Landau levels with both Rashba and Dresselhaus coupling

An electron in the continuum plane has H = ½π² + (σ_xπ_y − σ_yπ_x) + 0.3(σ_xπ_x − σ_yπ_y) − ½σ_z, with π = p + (−y, x) for a field B = 2, Pauli matrices σ and ħ = m = e = 1. With n the Landau index, the parity (−1)ⁿσ_z is conserved. Enclose E, the third Landau level of parity +1.

Bounds, including intermediate ones, are rounded outwards (lower ones down, upper ones up). Relative gaps and percentages come from the printed numbers.

The state (n, σ_z) has energy 2(n + ½) − ½σ_z. The Rashba term joins (n, ↑) to (n + 1, ↓), with the squared element 2·2·1²(n + 1) = 4(n + 1). The Dresselhaus term joins (n, ↓) to (n + 1, ↑), with 0.36(n + 1). The sector is a chain with energies aᵢ and bonds bᵢ from i to i + 1:
i | n, spin | aᵢ | bᵢ²
0 | 0, ↑ | 0.5 | 4
1 | 1, ↓ | 3.5 | 0.72
2 | 2, ↑ | 4.5 | 12
3 | 3, ↓ | 7.5 | 1.44
4 | 4, ↑ | 8.5 | 20
5 | 5, ↓ | 11.5 | 2.16
6 | 6, ↑ | 12.5 | 28
7 | 7, ↓ | 15.5 | 2.88
8 | 8, ↑ | 16.5 | 36
9 | 9, ↓ | 19.5 | 3.6
10 | 10, ↑ | 20.5 | 44
11 | 11, ↓ | 23.5 | 4.32

Cutting the chain gives upper bounds. For lower bounds, Cauchy–Schwarz trades each bond b of the tail for shifts −w and −b²/w of its two sites. If the tail then stays above ε, there are at most as many levels below ε as negative pivots dᵢ = aᵢ − ε − bᵢ²/dᵢ₊₁.

Keep 5 sites, with w alternating between 3.1 and 0.45 from b₄ on. Site 5 becomes 11.5 − 0.45 − 20/3.1 ≥ 4.598, and site 6 becomes 12.5 − 3.1 − 2.16/0.45 ≥ 4.600. Every two sites these rise by 1.4 and 2.4. At ε = 4.558:
  d₄ = 3.942 − 3.1 ≈ 0.842
  d₃ = 2.942 − 1.44/0.842 ≈ 1.232
  d₂ = −0.058 − 12/1.232 ≈ −9.80
  d₁ = −1.058 + 0.72/9.80 ≈ −0.98453
  d₀ = −4.058 + 4/0.98453 ≈ 0.0049
With two negative pivots, E ≥ 4.558. The plain cut at ε = 4.619 has
  d₄ = 3.881
  d₃ = 2.881 − 1.44/3.88 ≈ 2.51
  d₂ = −0.119 − 12/2.51 ≈ −4.90
  d₁ = −1.119 + 0.72/4.90 ≈ −0.97206
  d₀ = −4.119 + 4/0.97206 ≈ −0.0040
With three negative pivots, E ≤ 4.619.

Keep 10 sites, with w alternating between 0.27 and 2.4 from b₉ on. Site 10 becomes 20.5 − 2.4 − 3.6/0.27 ≥ 4.76666666, and site 11 becomes 23.5 − 0.27 − 44/2.4 ≥ 4.89666666. Every two sites these rise by 1.3 and 0.67. At ε = 4.56188289:
  d₉ = 14.93811711 − 0.27 ≈ 14.668117
  d₈ = 11.93811711 − 36/14.668117 ≈ 9.4838144
  d₇ = 10.93811711 − 2.88/9.4838144 ≈ 10.63444183
  d₆ = 7.93811711 − 28/10.63444183 ≈ 5.30516275
  d₅ = 6.93811711 − 2.16/5.30516275 ≈ 6.530966547
  d₄ = 3.93811711 − 20/6.530966547 ≈ 0.8757832493
  d₃ = 2.93811711 − 1.44/0.8757832493 ≈ 1.293874655
  d₂ = −0.06188289 − 12/1.293874655 ≈ −9.3363516
  d₁ = −1.06188289 + 0.72/9.3363516 ≈ −0.9847649717
  d₀ = −4.06188289 + 4/0.9847649717 ≈ 0.000000011
With two negative pivots, E ≥ 4.56188289. The plain cut at ε = 4.56188384 has
  d₉ = 14.93811616
  d₈ = 11.93811616 − 36/14.93811616 ≈ 9.5281737272
  d₇ = 10.93811616 − 2.88/9.5281737272 ≈ 10.63585466872
  d₆ = 7.93811616 − 28/10.63585466872 ≈ 5.30551155302
  d₅ = 6.93811616 − 2.16/5.30551155302 ≈ 6.530992364601
  d₄ = 3.93811616 − 20/6.530992364601 ≈ 0.875794404978
  d₃ = 2.93811616 − 1.44/0.875794404978 ≈ 1.29389464886
  d₂ = −0.06188384 − 12/1.29389464886 ≈ −9.336209235
  d₁ = −1.06188384 + 0.72/9.336209235 ≈ −0.98476474574
  d₀ = −4.06188384 + 4/0.98476474574 ≈ −0.0000000070
With three negative pivots, E ≤ 4.56188384.

In exact arithmetic, with gaps relative to the cyclotron energy 2:
sites | first w | lower | upper | relative gap | seconds
3 | 3.9 | 3.2 | 5.3 | 1.1 | 0.03
4 | 1.5 | 4.11 | 4.64 | 0.27 | 0.03
5 | 3.1 | 4.558 | 4.619 | 0.031 | 0.03
6 | 0.43 | 4.561 | 4.574 | 0.0065 | 0.03
8 | 0.31 | 4.56187 | 4.56208 | 1.1e-4 | 0.04
10 | 0.27 | 4.56188289 | 4.56188384 | 4.8e-7 | 0.04
12 | 0.25 | 4.5618829096 | 4.5618829119 | 1.2e-9 | 0.04

The eigenstate's weights on sites 0 to 9 are about 0.1640, 0.6765, 0.0056, 0.0400, 0.0752, 0.0353, 0.0027, 6.7e-4, 2.1e-5 and 3.6e-6 (uncertified). They give ⟨σ_z⟩ ≈ −0.505. Second-order perturbation theory from site 2 gives 4.5 + 0.72/1 − 12/3 ≈ 1.220, which is below the best lower bound by 167% of 2.

The first three levels of each parity:
parity | level | lower | upper
+1 | 1 | −0.54237 | −0.54236
+1 | 2 | 2.00321 | 2.00322
+1 | 3 | 4.56188 | 4.56189
−1 | 1 | 0.47269 | 0.47270
−1 | 2 | 1.72484 | 1.72485
−1 | 3 | 3.53111 | 3.53112
The ground level has parity +1, and the first gap lies between 1.01505 and 1.01507, against 1 without spin–orbit coupling.